CO₃²⁹⁺ as a puckered square: a two-sided bound from Temple's inequality, with the next level bounded by Sturmians

An electron moves around these fixed nuclei, with positions (x, y, z) in bohr:
  1: charge 6 at (0.122, 0, 0.04)
  2: charge 8 at (0.018, 0.104, −0.028)
  3: charge 8 at (0.018, −0.104, −0.028)
  4: charge 8 at (−0.086, 0, 0.04)
E is the ground-state energy. In atomic units, without the constant repulsion between the nuclei, H = −∇²/2 + V, where V is the sum over the nuclei of −(charge)/(distance from the nucleus). Write Δ for ∇².
A variational calculation with many Gaussians gives E ≈ −174.27 (computed). It guides the search, but the proof does not rely on it. The task is to bound E from both sides, without a basis set. Proved bounds are rounded outwards at each step, and the window comes from the printed bounds.

Let E₁ be the next level among states that are even in y, as the lowest one is. On these states (H − E)(H − E₁) ≥ 0, as no level lies between. For a trial state with mean ⟨H⟩ < E₁ and variance σ² = ⟨H²⟩ − ⟨H⟩², that gives
  ⟨H⟩ − σ²/(E₁ − ⟨H⟩) ≤ E ≤ ⟨H⟩ (Temple's inequality).
E₁ may be replaced by a proved lower bound that is still above ⟨H⟩, but not by a variational estimate, which is too high. So first bound E₁ from below.

Let T = (k² − ∇²)/2. By the Birman–Schwinger principle, H has as many levels below −k²/2 as −kT⁻¹V has eigenvalues above k. For one nucleus of charge Z, that operator's eigenvalues are Z/n, and its eigenfunctions are the Sturmians of shell n, which are hydrogen-like orbitals that all have the exponent k. Keep the shells n ≤ N on each nucleus, and raise its other eigenvalues to Z/(N + 1). In the inner product ⟨f|T|g⟩, that gives
  −kT⁻¹V ≤ C + F,
where the number C is the sum of Z/(N + 1) over the nuclei, and F is the sum of Z(1/n − 1/(N + 1)) times the projection on each shell that is kept. F has finite rank, so its eigenvalues are those of a small matrix of the Sturmians' overlaps. These are polynomials times exponentials, such as (1 + kR) exp(−kR) for two 1s Sturmians a distance R apart. If C plus F's second largest eigenvalue on these states is at most k, then E₁ ≥ −k²/2. Each step tries one more shell on each group of nuclei, up to N = 3, and keeps the best if it gains enough. Here are the smallest such k, rounded up, as shells are added, where N is listed for the groups of nuclei {1}, {2, 3} and {4}:
  N | size of the matrix | C | k | F's two largest eigenvalues | −k²/2, rounded down
  1, 1, 1 | 3 | 15.000 | 18.3 | 5.762, 3.222 | −168
  2, 1, 1 | 6 | 14.000 | 17.7 | 6.516, 3.621 | −157
  1, 2, 1 | 7 | 12.333 | 16.2 | 8.310, 3.855 | −132 (kept)
  1, 1, 2 | 6 | 13.667 | 17.9 | 6.861, 4.154 | −161
  2, 2, 1 | 10 | 11.333 | 15.7 | 9.275, 4.275 | −124 (kept)
  1, 3, 1 | 16 | 11.000 | 15.9 | 9.660, 4.839 | −127
  1, 2, 2 | 10 | 11.000 | 15.8 | 9.579, 4.749 | −125
  3, 2, 1 | 16 | 10.833 | 15.6 | 9.783, 4.702 | −122
  2, 3, 1 | 19 | 10.000 | 15.4 | 10.664, 5.316 | −119
  2, 2, 2 | 13 | 10.000 | 15.1 | 10.680, 5.041 | −115 (kept)
  3, 2, 2 | 19 | 9.500 | 14.9 | 11.253, 5.392 | −112
  2, 3, 2 | 22 | 8.667 | 14.8 | 12.103, 6.062 | −110 (kept)
  2, 2, 3 | 19 | 9.333 | 15 | 11.368, 5.644 | −113
One more step, not shown, raises the bound by less than 5% of its distance from the computed E, so it is not kept. At k = 14.8, the condition was verified in interval arithmetic, which proves E₁ ≥ −110.

Terms that are alike share a coefficient, and are written as sums:
  Σ is over all the nuclei
  Σ_A is over nucleus 1
  Σ_B is over nuclei 2 and 3
  Σ_C is over nucleus 4
  Σ_K is over the pairs (1, 2) and (1, 3), 0.16 apart
  Σ_L is over the pairs (2, 4) and (3, 4), 0.16 apart
  Σ_M is over the pair (1, 4), 0.21 apart
  Σ_N is over the pair (2, 3), 0.21 apart
  Σ_U is over the triples (1, 2, 4) and (1, 3, 4)
Inside a sum, a, b and d are the electron's distances from the first, second and third nucleus. So |∇a| = 1 and Δa = 2/a, and c = ∇a·∇b is the cosine of the angle between the directions to the two nuclei. Also r² = x² + y² + z².

Now take ψ = P, with P a combination of Slater-like functions, so that Hψ = VP − ΔP/2. The variance is the mean square of Hψ/ψ − ⟨H⟩, the deviation of the local energy. The tables of regions show where that is large, but do not steer the search. Each round scans a fixed list of functions, with exponents and constants sized from the variational calculation, skipping any that are nearly combinations of those in use. Of the candidates that do not raise ⟨H⟩ too far, it keeps the one that gives the least σ². The others shown are sampled afterwards, favouring a low σ² or ⟨H⟩ but leaving out near-ties with the one kept. These rounds are only computed, and the last state is then treated rigorously.

Using the computed E, draw an exponent at random near 0.9√(−2E), and round it. Start with equal orbitals on all the nuclei, P = Σ(exp(−16a)).
Then ⟨H⟩ ≈ −167 and σ² ≈ 6400. Temple's correction is about 6400/57 ≈ 110.

Round 1. The variance comes from these regions:
  region | probability | share of σ² | mean deviation there
  within 0.05 of nucleus 1 | 5% | 35% | 130
  within 0.05 of nucleus 2 or 3 | 9% | 33% | 80
  within 0.05 of nucleus 4 | 4% | 16% | 80
  in between | 79% | 16% | −21
  over 0.2 from every nucleus | 3% | under 0.5% | within ±0.5
Some of the candidates have these Laplacians:
  f = Σ_L(ab exp(−20a − 20b)), Δf = Σ_L((2a/b + 2b/a − 40a(2 + c) − 40b(2 + c) + 2c + 800ab(1 + c)) exp(−20a − 20b)).
  f = exp(−16√(0.01 + r²)), Δf = (256r²/(0.01 + r²) + 16r²/((0.01 + r²)√(0.01 + r²)) − 48/√(0.01 + r²)) exp(−16√(0.01 + r²)).
  f = Σ_C(exp(−30a)), Δf = Σ_C((900 − 60/a) exp(−30a)).
  f = Σ_M((b² − a²) exp(−40b)), Δf = Σ_M((80a²/b − 240b − 1600a² + 160ac + 1600b²) exp(−40b)).
  f = exp(−16√(0.05 + r²)), Δf = (256r²/(0.05 + r²) + 16r²/((0.05 + r²)√(0.05 + r²)) − 48/√(0.05 + r²)) exp(−16√(0.05 + r²)).
With the coefficients that minimize σ² for each of the 90 candidates, the results include:
  function | its coefficient | ⟨H⟩ | σ²
  Σ_L(ab exp(−20a − 20b)) | 940 | −171.11 | 2500
  Σ_U(exp(−5.4a − 5.4b − 5.4d)) | 8.5 | −172.86 | 304
  exp(−16√(0.01 + r²)) | 7.1 | −173.67 | 422
  Σ_C(exp(−30a)) | −0.32 | −167.18 | 5550
  Σ_M((b² − a²) exp(−40b)) | 5.9 | −167.49 | 5480
  exp(−16√(0.05 + r²)) | 40 | −170.91 | 584
Keep Σ_U(exp(−5.4a − 5.4b − 5.4d)). Rounded, P = Σ(exp(−16a)) + 8 Σ_U(exp(−5.4a − 5.4b − 5.4d)).
Then ⟨H⟩ ≈ −172.9 and σ² ≈ 310. Temple's correction is about 310/63 ≈ 4.9.

Round 2. The variance comes from these regions:
  region | probability | share of σ² | mean deviation there
  within 0.05 of nucleus 1 | 4% | 54% | 49
  within 0.05 of nucleus 2 or 3 | 6% | 11% | −21
  within 0.05 of nucleus 4 | 4% | 1% | −5
  in between | 83% | 33% | −1
  over 0.2 from every nucleus | 3% | 1% | 8
Some of the candidates have these Laplacians:
  f = Σ_A(exp(−16a)/(0.3 + a)), Δf = Σ_A((−32/(a(0.3 + a)) + 256/(0.3 + a) − 2/(a(0.3 + a)²) + 32/(0.3 + a)² + 2/(0.3 + a)³) exp(−16a)).
  f = Σ_K(exp(−16a − 8b)), Δf = Σ_K((−32/a − 16/b + 320 + 256c) exp(−16a − 8b)).
  f = Σ_M(exp(−12.8a − 3.2b)), Δf = Σ_M((−25.6/a − 6.4/b + 10.24(17 + 8c)) exp(−12.8a − 3.2b)).
With the coefficients that minimize σ² for each of the 89 candidates, the results include:
  function | its coefficient | ⟨H⟩ | σ²
  Σ_U((a + b + d) exp(−5.4a − 5.4b − 5.4d)) | 2.7 | −172.81 | 283
  Σ_A(exp(−16a)/(0.3 + a)) | −0.20 | −173.62 | 115
  Σ_L(ab exp(−20a − 20b)) | no gain (meaning under about 1%)
  Σ_K(exp(−16a − 8b)) | −1.4 | −173.56 | 114
  Σ_M(exp(−12.8a − 3.2b)) | −2.1 | −173.92 | 76.8
Keep Σ_M(exp(−12.8a − 3.2b)). Rounded, P = Σ(exp(−16a)) + 7 Σ_U(exp(−5.4a − 5.4b − 5.4d)) − 2 Σ_M(exp(−12.8a − 3.2b)).
Then ⟨H⟩ ≈ −173.9 and σ² ≈ 79. Temple's correction is about 79/64 ≈ 1.2.

Round 3. The variance comes from these regions:
  region | probability | share of σ² | mean deviation there
  within 0.05 of nucleus 1 | 3% | 3% | 2
  within 0.05 of nucleus 2 or 3 | 7% | 10% | −2
  within 0.05 of nucleus 4 | 4% | 15% | 6
  in between | 83% | 69% | within ±0.5
  over 0.2 from every nucleus | 3% | 3% | 8
Some of the candidates have these Laplacians:
  f = Σ_M(exp(−8a − 8b)/(a + b)), Δf = Σ_M((−16/(a(a + b)) − 16/(b(a + b)) + 128(1 + c)/(a + b) − 2/(a(a + b)²) − 2/(b(a + b)²) + 32(1 + c)/(a + b)² + 4(1 + c)/(a + b)³) exp(−8a − 8b)).
  f = z exp(−16√(0.05 + r²))/(0.05 + r²), Δf = (−80z/((0.05 + r²)√(0.05 + r²)) − 10z/(0.05 + r²)² + 256r²z/(0.05 + r²)² + 80r²z/((0.05 + r²)²√(0.05 + r²)) + 8r²z/(0.05 + r²)³) exp(−16√(0.05 + r²)).
  f = Σ_L(exp(−16b)/(0.1 + a)), Δf = Σ_L((−32/(b(0.1 + a)) + 256/(0.1 + a) − 2/(a(0.1 + a)²) + 32c/(0.1 + a)² + 2/(0.1 + a)³) exp(−16b)).
  f = Σ_B(exp(−16a)/(0.3 + a)), Δf = Σ_B((−32/(a(0.3 + a)) + 256/(0.3 + a) − 2/(a(0.3 + a)²) + 32/(0.3 + a)² + 2/(0.3 + a)³) exp(−16a)).
  f = Σ_L(a exp(−16b)), Δf = Σ_L((2/a − 32a/b + 256a − 32c) exp(−16b)).
  f = z exp(−30√(0.01 + r²)), Δf = (900r²z/(0.01 + r²) + 30r²z/((0.01 + r²)√(0.01 + r²)) − 150z/√(0.01 + r²)) exp(−30√(0.01 + r²)).
With the coefficients that minimize σ² for each of the 88 candidates, the results include:
  function | its coefficient | ⟨H⟩ | σ²
  Σ_M(exp(−8a − 8b)/(a + b)) | −0.31 | −173.99 | 44.7
  z exp(−16√(0.05 + r²))/(0.05 + r²) | −3.8 | −174.14 | 51.2
  Σ_L(exp(−16b)/(0.1 + a)) | −0.020 | −173.93 | 72.0
  Σ_B(exp(−16a)/(0.3 + a)) | no gain
  Σ_L(a exp(−16b)) | −0.28 | −173.93 | 74.8
  z exp(−30√(0.01 + r²)) | −69 | −174.12 | 42.9
Keep z exp(−30√(0.01 + r²)). Rounded, P = Σ(exp(−16a)) + 7.6 Σ_U(exp(−5.4a − 5.4b − 5.4d)) − 2 Σ_M(exp(−12.8a − 3.2b)) − 70z exp(−30√(0.01 + r²)).
Then ⟨H⟩ ≈ −174.10 and σ² ≈ 44. Temple's correction is about 44/64 ≈ 0.69.

Round 4. The variance comes from these regions:
  region | probability | share of σ² | mean deviation there
  within 0.05 of nucleus 1 | 2% | 5% | 3
  within 0.05 of nucleus 2 or 3 | 7% | 10% | −6
  within 0.05 of nucleus 4 | 4% | 20% | 2
  in between | 84% | 59% | within ±0.5
  over 0.2 from every nucleus | 3% | 6% | 8
Some of the candidates have these Laplacians:
  f = Σ_M(exp(−20a − 20b)), Δf = Σ_M((−40/a − 40/b + 800 + 800c) exp(−20a − 20b)).
  f = Σ_L(exp(−16a − 8b)), Δf = Σ_L((−32/a − 16/b + 320 + 256c) exp(−16a − 8b)).
  f = Σ_A(exp(−16a)), Δf = Σ_A((256 − 32/a) exp(−16a)).
With the coefficients that minimize σ² for each of the 87 candidates, the results include:
  function | its coefficient | ⟨H⟩ | σ²
  Σ_M(exp(−20a − 20b)) | −6.2 | −174.10 | 31.0
  z exp(−16√(0.05 + r²))/(0.05 + r²) | −2.0 | −174.18 | 38.2
  Σ_L(exp(−16a − 8b)) | 0.25 | −174.12 | 41.6
  Σ_L(ab exp(−20a − 20b)) | 250 | −174.17 | 24.9
  Σ_A(exp(−16a)) | 0.65 | −174.15 | 38.2
Keep Σ_L(ab exp(−20a − 20b)). Rounded, P = Σ(exp(−16a)) + 6.3 Σ_U(exp(−5.4a − 5.4b − 5.4d)) − 2 Σ_M(exp(−12.8a − 3.2b)) − 60z exp(−30√(0.01 + r²)) + 250 Σ_L(ab exp(−20a − 20b)).
Then ⟨H⟩ ≈ −174.18 and σ² ≈ 25. Temple's correction is about 25/64 ≈ 0.39.

Round 5. The variance comes from these regions:
  region | probability | share of σ² | mean deviation there
  within 0.05 of nucleus 1 | 2% | 7% | −1
  within 0.05 of nucleus 2 or 3 | 7% | 11% | −1
  within 0.05 of nucleus 4 | 4% | 4% | 3.0
  in between | 84% | 70% | −0.3
  over 0.2 from every nucleus | 3% | 8% | 7
Some of the candidates have these Laplacians:
  f = exp(−30√(0.05 + r²)), Δf = (900r²/(0.05 + r²) + 30r²/((0.05 + r²)√(0.05 + r²)) − 90/√(0.05 + r²)) exp(−30√(0.05 + r²)).
  f = z² exp(−16√(0.05 + r²))/(0.05 + r²), Δf = (2/(0.05 + r²) − 112z²/((0.05 + r²)√(0.05 + r²)) − 14z²/(0.05 + r²)² + 256r²z²/(0.05 + r²)² + 80r²z²/((0.05 + r²)²√(0.05 + r²)) + 8r²z²/(0.05 + r²)³) exp(−16√(0.05 + r²)).
  f = Σ_N(ab exp(−15a − 15b)), Δf = Σ_N((2a/b + 2b/a − 30a(2 + c) − 30b(2 + c) + 2c + 450ab(1 + c)) exp(−15a − 15b)).
With the coefficients that minimize σ² for each of the 86 candidates, the results include:
  function | its coefficient | ⟨H⟩ | σ²
  exp(−30√(0.05 + r²)) | no gain
  Σ_M(exp(−20a − 20b)) | −3.4 | −174.17 | 21.5
  z² exp(−16√(0.05 + r²))/(0.05 + r²) | no gain
  Σ_N(ab exp(−15a − 15b)) | 65 | −174.18 | 24.2
  Σ_K(exp(−16a − 8b)) | −0.22 | −174.17 | 23.8
  z exp(−16√(0.05 + r²))/(0.05 + r²) | −1.7 | −174.22 | 20.5
Keep z exp(−16√(0.05 + r²))/(0.05 + r²). Rounded, P = Σ(exp(−16a)) + 6.3 Σ_U(exp(−5.4a − 5.4b − 5.4d)) − 2 Σ_M(exp(−12.8a − 3.2b)) − 40z exp(−30√(0.01 + r²)) + 250 Σ_L(ab exp(−20a − 20b)) − 2z exp(−16√(0.05 + r²))/(0.05 + r²).
Then ⟨H⟩ ≈ −174.22 and σ² ≈ 21. Temple's correction is about 21/64 ≈ 0.33.
One more round still finds a gain, but only five rounds were planned, so stop here.

For the last state kept, integration with interval arithmetic on boxes, with separate bounds at the nuclei and far away, gives −174.246 ≤ ⟨H⟩ ≤ −174.187 and σ² ≤ 20.9. Temple's correction is at most 20.9/64.1 ≤ 0.327, which proves −174.573 ≤ E ≤ −174.187, a window of 0.39.